Spin conditions in density-matrix bounds: GaS at 3.5 Å, (7e, 7o)

The bond is stretched from 2.07 to 3.5 Å. H is the Coulomb Hamiltonian of 7 electrons in the 7 natural orbitals of a ²B₁ CASSCF/cc-pVDZ solution, with 20 inner orbitals (11 a₁, 1 a₂, 4 b₁, 4 b₂) kept full. This finite model is defined by its integrals in double precision, and its lower bounds say nothing about the continuum.

Orbitals (C2v labels; main atomic weights):
1 (b₂): S 3pπ
2 (a₁): Ga 4sσ
3 (a₁): σ; S 3p 69%, Ga 4p 25%
4 (b₁): S 3pπ
5 (a₁): σ*; Ga 4p 71%, S 3p 24%
6 (b₂), 7 (b₁): Ga 4pπ

The determinant Φ with occupations |2221000⟩ and unpaired spins up lies at −2320.6854 hartree. E is H's lowest doublet eigenvalue, in millihartree (mEh) from there, and −E will be called the correlation energy. How much does each way of imposing the spin tighten the lower bound, and can the bounds order the doublet and the quartet of this H?

Energy bounds are rounded outwards (lower ones down, upper ones up). The gaps and percentages that follow come from the printed numbers.

⟨H⟩ is linear in the one- and two-electron density matrices (the moments), so its minimum under conditions that every state obeys is a lower bound, here certified in interval arithmetic. The minimizing moments are called the optimum. With annihilators a, occupations n = a†a and their total N, ⟨B†B⟩ ≥ 0 for any linear combination B of monomials aa (D), a†a† (Q) or a†a (G). For aaa (T1) or a†aa (T2), the three-electron terms cancel in ⟨B†B + BB†⟩ ≥ 0. T2′ is ⟨B†B + CC†⟩ ≥ 0, where C is of type a†aa and B adds single annihilators to it.

Full CI (196 ²B₁ functions) gives a state Ψ with the leading weights |2221000⟩ 0.871, |2201200⟩ 0.041, |2211100⟩ 0.021, |1211110⟩ 0.017, |2021002⟩ 0.013, |2021020⟩ 0.010 and occupations 1.971, 1.931, 1.855, 1.000, 0.144, 0.057, 0.042. Another doublet lies only about 4.7 mEh higher, so an optimum may resemble a mixture of states more than Ψ. Ψ proves E ≤ −55.557 and is numerically exact, so a lower bound's gap to that is its own slack. The lowest quartet (⁴B₁, led by |2211100⟩ 0.776, |1221010⟩ 0.107) is at most 15.538 and the lowest sextet (⁶A₁, led by |1112110⟩ 0.568, |1121011⟩ 0.262) is at most 178.9.

With only ⟨X(N − 7)⟩ = 0, for X = 1 or a†a, every spin is admitted. ⟨X(S_z − 1/2)⟩ = 0 admits every S ≥ 1/2. ⟨S²⟩ = 3/4 can also be put on spin-averaged moments. One can also fix ⟨S²⟩ together with any S_z of the doublet. In the top component, S_z = 1/2, which is Ψ's and has 4 ↑ and 3 ↓ electrons, ⟨S₋S₊⟩ = 3/4 − 1/2×3/2 = 0, so ⟨XS₊⟩ = 0 as well.

Lower bounds on E, with gaps over the correlation energy (– was not run):
imposed | moments | DQG | DQG+T1 | DQG+T1+T2′ | seconds | ⟨S²⟩ at DQG
no spin | 209 | −72.02 (30%) | −67.58 (22%) | −57.296 (3.1%) | 0.08/0.1/0.7 | 0.48
S², averaged | 209 | −71.08 (28%) | −67.22 (21%) | −57.290 (3.1%) | 0.07/0.1/0.7 | 0.75
S_z = 1/2 alone | 503 | −67.39 (21%) | −62.48 (12%) | – | 0.2/0.4 | 0.77
S², S_z = 1/2, S₊ | 503 | −67.17 (21%) | −62.34 (12%) | −55.814 (0.46%) | 0.2/0.4/3.1 | 0.75

The top component closes 25% of the averaged DQG gap.

With S_z = 1/2 alone, the DQG optimum breaks ⟨XS₊⟩ = 0 for X = a†₃↓a₃↑.
term of XS₊ | Ψ | that optimum
a†₁↑a†₃↓a₃↑a₁↓ | −0.001 | −0.007
a†₂↑a†₃↓a₃↑a₂↓ | −0.005 | −0.004
n₃↓ − n₃↑n₃↓ | 0.014 | 0.024
a†₃↓a†₄↑a₄↓a₃↑ | −0.004 | −0.013
a†₃↓a†₅↑a₅↓a₃↑ | −0.006 | −0.015
a†₃↓a†₆↑a₆↓a₃↑ | 0.001 | 0.003
a†₃↓a†₇↑a₇↓a₃↑ | 0.000 | 0.000
sum | −0.001 (0 before rounding) | −0.012

Even in the top component, the DQG optimum violates T1, for example on orbitals 2 [Ga 4sσ], 5 [σ*] and 7 [Ga 4pπ]. For B = a₇↓a₅↑a₂↓ (braces are anticommutators), {B†, B} = n₂↓n₅↑n₇↓ + (1−n₂↓)(1−n₅↑)(1−n₇↓) = 1 − n₂↓ − n₅↑ − n₇↓ + n₂↓n₅↑ + n₂↓n₇↓ + n₅↑n₇↓ has the mean 0.012 in Ψ, but −0.006 in that optimum. Alone, this inequality gives E ≥ −67.11, closing 0.5% of the gap.

There too, the DQG optimum violates T2, for example on orbitals 1 [S 3pπ], 3 [σ], 4 [S 3pπ], 5 [σ*] and 6 [Ga 4pπ]. Take B₁ = a†₃↑a₆↓a₄↓ and B₂ = a†₅↑a₄↓a₁↓.
rounded mean of | Ψ | DQG
{B₁†, B₁} = (1−n₃↑)n₄↓n₆↓ + n₃↑(1−n₄↓)(1−n₆↓) = n₃↑ − n₃↑n₄↓ − n₃↑n₆↓ + n₄↓n₆↓ | 0.900 | 0.850
{B₂†, B₂} = n₁↓n₄↓(1−n₅↑) + (1−n₁↓)(1−n₄↓)n₅↑ | 0.008 | −0.002
{B₁†, B₂} = −[n₄↓ + (1−n₄↓)]a†₅↑a†₆↓a₃↑a₁↓ = −a†₅↑a†₆↓a₃↑a₁↓ | −0.062 | −0.105
The last column's −0.002 for B₂ is already impossible, and the cross term makes it worse. For B = B₁ + 5B₂, ⟨B†B + BB†⟩ = 0.850 − 25×0.002 − 10×0.105 = −0.250, against 0.480 in Ψ. Alone, this 2×2 block gives E ≥ −67.04, closing 1.1% of the gap.

With averaged moments, the DQG optimum violates T1, for example on orbitals 2 [Ga 4sσ], 3 [σ] and 5 [σ*]. Take B₁ = a₅↑a₃↑a₂↓ and B₂ = a₅↑a₃↓a₃↑.
rounded mean of | averaged Ψ | DQG
{B₁†, B₁} = n₂↓n₃↑n₅↑ + (1−n₂↓)(1−n₃↑)(1−n₅↑) = 1 − n₂↓ − n₃↑ − n₅↑ + n₂↓n₃↑ + n₂↓n₅↑ + n₃↑n₅↑ | 0.012 | −0.001
{B₂†, B₂} = n₃↑n₃↓n₅↑ + (1−n₃↑)(1−n₃↓)(1−n₅↑) | 0.004 | −0.002
{B₁†, B₂} = −[n₃↑n₅↑ − (1−n₃↑)(1−n₅↑)]a†₂↓a₃↓ = (1 − n₃↑ − n₅↑)a†₂↓a₃↓ | 0.004 | 0.008
The last column's −0.002 for B₂ is already impossible, and the cross term makes it worse. For B = B₁ − B₂, ⟨B†B + BB†⟩ = −0.001 − 0.002 − 2×0.008 = −0.019, against 0.008 in the averaged Ψ.

The quartet is bounded with averaged moments and ⟨S²⟩ = 15/4. With the top component's bounds and the two trial energies, that encloses its height above the doublet.
conditions | quartet ≥ | at least | at most
DQG | −16.5 | −16.5 − (−55.557) = 39.057 | 15.538 − (−67.17) = 82.708
DQG+T1 | −4.02 | −4.02 − (−55.557) = 51.537 | 15.538 − (−62.34) = 77.878
DQG+T1+T2′ | 2.53 | 2.53 − (−55.557) = 58.087 | 15.538 − (−55.814) = 71.352
DQG proves that the doublet is the lower of the two in these orbitals, and the last rung pins the splitting to a width of 13.265, or 19% of the trial energies' difference.